Ground-state energy of soft matter in 7 dimensions with the double-Gaussian potential exp(−2r²) − 0.5 exp(−4r²)

Identical classical particles lie in 7 dimensions at mean density 1, with the pair energy v(r) = exp(−2r²) − 0.5 exp(−4r²). They may coincide. Bound e₀, the infimum of the energy per particle e over all periodic configurations, with any cell and any number of particles in it.

Bounds are rounded outwards (lower ones down, upper ones up). Unless stated otherwise, gaps come from the printed bounds, and shares of the gap are rounded so that they add up.

Poisson summation gives, for any smooth and rapidly falling radial h,
e = [ĥ(0) − h(0)]/2 + ½ Σ n (v − h)(r) + ½ Σ m ĥ(k),
where n is the mean number of partners at distance r, m ≥ 0 is the Bragg intensity at |k| > 0 (1 for each reciprocal vector of a lattice), and transforms use exp(−2πik·x). The first term is Cohn and Kumar's bound if h ≤ v and ĥ ≥ 0. Numerically v̂(0) = 4.642899, and v̂ dips to −0.0024 at k = 1.25, so h = v isn't allowed. The E₇* crystal has its first Bragg shell at 1.346, and putting that at the dip would take (1.346/1.25)⁷ = 1.7 particles per site.

The best trial crystal from a wider scan, and four of its rivals, with each pair on a site costing v(0) = 0.5. Both v and e use the unrounded r, and e covers all shells, with the tail bounded.
crystal | per site | first three r (n) on other sites | v(r) | e, at most
D₇⁺ | 3 | 1.548 (192), 1.655 (252), 2.266 (1344) | 0.00827, 0.00418, 3.48×10⁻⁵ | 1.8601
D₇⁺ | 2 | 1.461 (128), 1.561 (168), 2.138 (896) | 0.0139, 0.00760, 0.000107 | 1.8629
E₇* | 2 | 1.421 (112), 1.641 (252), 2.17 (1152) | 0.0175, 0.00458, 8.10×10⁻⁵ | 1.8696
E₇* | 3 | 1.506 (168), 1.739 (378), 2.3 (1728) | 0.0107, 0.00237, 2.55×10⁻⁵ | 1.8735
E₇ | 2 | 1.486 (252), 2.102 (1512), 2.574 (4144) | 0.0120, 0.000146, 1.76×10⁻⁶ | 1.8767

A certificate of degree 3. With x = 0.8πr² and y = πk²/0.8, the transform takes x, x², x³ times e⁻ˣ to 3.5 − y, 15.75 − 9y + y², 86.625 − 74.25y + 16.5y² − y³ times 0.8^(−7/2) e⁻ʸ. So
h = (0.499 + 0.109x + 0.0737x² − 0.00207x³) e⁻ˣ has
ĥ = 0.8^(−7/2) (1.86196125 − 0.6186025y + 0.039545y² + 0.00207y³) e⁻ʸ.
Interval arithmetic proves h ≤ v and ĥ ≥ 0. It's nearly tight at r = 0 (v = 0.5000, h = 0.4990), r = 1.65 (v = 0.004309, h = 0.004305) and k = 1.18 (ĥ = 2.0×10⁻⁶). With ĥ(0) = 4.0659 it gives e₀ ≥ 1.783.

Higher degrees, verified in the same way, with the best of five widths. Gaps are relative to the correlation energy, 0.4613, by which the upper bound undercuts the 2.3214 of uncorrelated particles. The shells (uncertified) are the first with a weight over 0.001 in the relaxed optimum, the cheapest n, m ≥ 0 that obey Poisson's formula to that degree. No configuration need have them.
degree | x/πr² | r (n) | k (m) | lower bound | gap | seconds (for that width)
3 | 0.8 | 0 (2.4), 1.647 (537) | 1.182 (201) | 1.7864 | 16% | 0.04
7 | 0.8 | 0 (1.7), 1.585 (421), 2.361 (4564) | 1.193 (155), 1.773 (1632) | 1.8352 | 5.4% | 0.07
15 | 0.8 | 0 (1.6), 1.566 (378), 2.265 (2789) | 1.192 (145), 1.724 (1072) | 1.8426 | 3.8% | 0.1
27 | 0.8 | 0 (1.59), 1.565 (375), 2.258 (2676) | 1.192 (145), 1.72 (1032) | 1.8431 | 3.7% | 0.2
41 | 1.5 | 0 (1.59), 1.565 (375), 2.258 (2671) | 1.192 (145), 1.72 (1031) | 1.8431 | 3.7% | 0.3
So 1.8431 ≤ e₀ ≤ 1.8601.

The gap, from unrounded values, shell by shell in the best trial state:
shell | n or m | share of gap
r = 0 | 2 | under 0.1%
r = 1.548 | 192 | 1.4%
r = 1.655 | 252 | 25.1%
k = 1.131 | 64 | 60.4%
k = 1.209 | 84 | 2.9%
k = 1.655 | 448 | 6.0%
Farther shells supply 4.2%.

The last h also proves e₀ ≥ 2.0931ρ − 0.25 at every density ρ. If no two particles are closer than r₀, h ≤ v is only needed beyond it, and degree 41 gives e ≥ 1.8447 for r₀ = 0.05, e ≥ 1.8493 for r₀ = 0.1 and e ≥ 1.8657 for r₀ = 0.2. So no configuration that keeps all particles 0.2 apart can reach e₀.